A one-dimensional cluster A₂BC with contact forces

The real line holds two bosons A of mass 1, one particle B of mass 4 and one particle C of mass 1. H = Σpᵢ²/2mᵢ + Σgᵢⱼδ(xᵢ − xⱼ) over six pairs (ħ = 1), where g(AA) = −4, g(AB) = −1, g(AC) = −3 and g(BC) = 1. Is A₂BC stable, and where is the bottom E of its spectrum?

Decimal bounds, including those on the margin of stability, are rounded outwards (lower ones down, upper ones up). Percentages come from the printed bounds.

A pair of reduced mass μ has the cusp exp(−κ|x|), with κ = −μg: κ(AA) = 4 × 1/2 = 2, κ(AB) = 1 × 4/5 = 4/5, κ(AC) = 3 × 1/2 = 3/2 and κ(BC) = −1 × 4/5 = −4/5. So A₂ is bound at −½ × 2 × 4 = −4, AB is bound at −½ × 4/5 × 1 = −2/5 and AC is bound at −½ × 3/2 × 3 = −9/4.

Hall–Post: the internal kinetic energy is the sum of the pairs' relative ones with weights (mᵢ + mⱼ)/7, and each weight divides that pair's energy. Dropping the BC repulsion leaves E ≥ −4/(2/7) − 2 × (2/5)/(5/7) − 2 × (9/4)/(2/7) = −3087/100 = −30.8700.

Barta: E is at least the least Hψ/ψ of any positive ψ. The product ψ of the six cusps cancels every δ, and decays in each gap at the rate a = Σκ of the pairs spanning it. With vᵢ = −∂ᵢ ln ψ/mᵢ, the six orderings up to reflection have
ordering | a | v | Hψ/ψ = −Σ½mv² | probability
AABC | 43/10, 23/5, 11/5 | −43/10, −3/10, 3/5, 11/5 | −1849/200 − 9/200 − 18/25 − 121/50 = −1243/100 | 0.0609
AACB | 43/10, 23/5, 4/5 | −43/10, −3/10, 19/5, 1/5 | −1849/200 − 9/200 − 361/50 − 2/25 = −1659/100 | 0.1675
ABAC | 43/10, 7/2, 11/5 | −43/10, 1/5, 13/10, 11/5 | −1849/200 − 2/25 − 169/200 − 121/50 = −1259/100 | 0.0801
ABCA | 43/10, 7/2, 43/10 | −43/10, 1/5, −4/5, 43/10 | −1849/200 − 2/25 − 8/25 − 1849/200 = −1889/100 | 0.0410
ACAB | 43/10, 7/2, 4/5 | −43/10, 4/5, 27/10, 1/5 | −1849/200 − 8/25 − 729/200 − 2/25 = −1329/100 | 0.2202
BAAC | 4/5, 7/2, 11/5 | −1/5, −27/10, 13/10, 11/5 | −2/25 − 729/200 − 169/200 − 121/50 = −699/100 | 0.4303
The least value, in ABCA, proves E ≥ −1889/100 = −18.8900. The probabilities go as 1/Πa, and averaging with their unrounded values gives E ≤ −154442/13725 ≤ −11.2526.

The v need not be a gradient. Squaring ∂ᵢ + mᵢvᵢ proves E ≥ −max Σ½mv² whenever the separation speeds of two neighbours, before and after their exchange, add up to at least −2g: 8 for AA, 2 for AB, 6 for AC and −2 for BC. The optimum rounds to this, with v reversed and negated in mirror images.
ordering | v | Σ½mv²
AABC | −4.4, −0.4, 0.78, 1.67 | 12.37125
AACB | −3.9, 0.1, 3.07, 0.18 | 12.38725
ABAC | −3.96, 0.05, 0.87, 2.88 | 12.37145
ABCA | −3.64, 0.28, −0.72, 3.27 | 12.38725
ACAB | −4.13, −0.56, 2.47, 0.55 | 12.3407
BAAC | −0.63, −2.64, 1.36, 3.79 | 12.38545
In AACB, for instance, AA has 2 × 4 = 8, AC has 2.97 + 3.03 = 6 with ACAB and CB has −2.89 + 0.89 = −2 with AABC. Hence E ≥ −12.38725.

For an upper bound, let the rate in a gap depend freely on the two groups that it separates: a = 4.1 for A–ABC, 1.5 for B–A₂C, 3 for C–A₂B, 4.4 for A₂–BC and 4.2 for AB–AC.
ordering | probability, rounded to sum to 1 | v | Σ½mv² | contacts Σga
AABC | 0.1023 | −4.1, −0.3, 0.35, 3 | 13.20 | −16.4 − 4.4 + 3 = −17.8
AACB | 0.2047 | −4.1, −0.3, 2.9, 0.375 | 12.94 | −16.4 − 13.2 + 1.5 = −28.1
ABAC | 0.1072 | −4.1, −0.025, 1.2, 3 | 13.63 | −4.1 − 4.2 − 9 = −17.3
ABCA | 0.0784 | −4.1, −0.025, 0.1, 4.1 | 16.82 | −4.1 + 4.2 − 12.3 = −12.2
ACAB | 0.2144 | −4.1, −0.1, 2.7, 0.375 | 12.34 | −12.3 − 12.6 − 1.5 = −26.4
BAAC | 0.2930 | −0.375, −2.7, 1.2, 3 | 9.146 | −1.5 − 16.8 − 9 = −27.3
The unrounded entries give E ≤ −11.9404, and sums of 3, 8 and 24 such functions, with identical particles told apart and then symmetrized, give −12.0093, −12.0620 and −12.0767 (1.4 s).

Against E ≤ −12.0767, relative gaps are 156% for Hall–Post, 56% for Barta and 2.5% for the unrounded v, whose bound is −12.3741 (20 ms). Dropping the BC repulsion lowers that to −13.332. Uncertified, the optimum's multipliers (and the trial state) give probability 0.211 (0.259) to BAAC, 0.193 (0.211) to ACAB and 0.239 (0.206) to AACB, the trial state's three likeliest orderings, while ⟨δ⟩ is 2.48 (2.45) for AA, 1.46 (1.31) for AB, 2.09 (2.10) for AC and 0.65 (0.89) for BC.

The same bound on the fragments gives thresholds of at least −11.2123 for B + A₂C, at least −5.7232 for C + A₂B, −4 for A₂ + BC, −53/20 for AB + AC and at least −2.5270 for A + ABC. So A₂BC is stable, by at least 0.8644, or about 7.2% of |E|.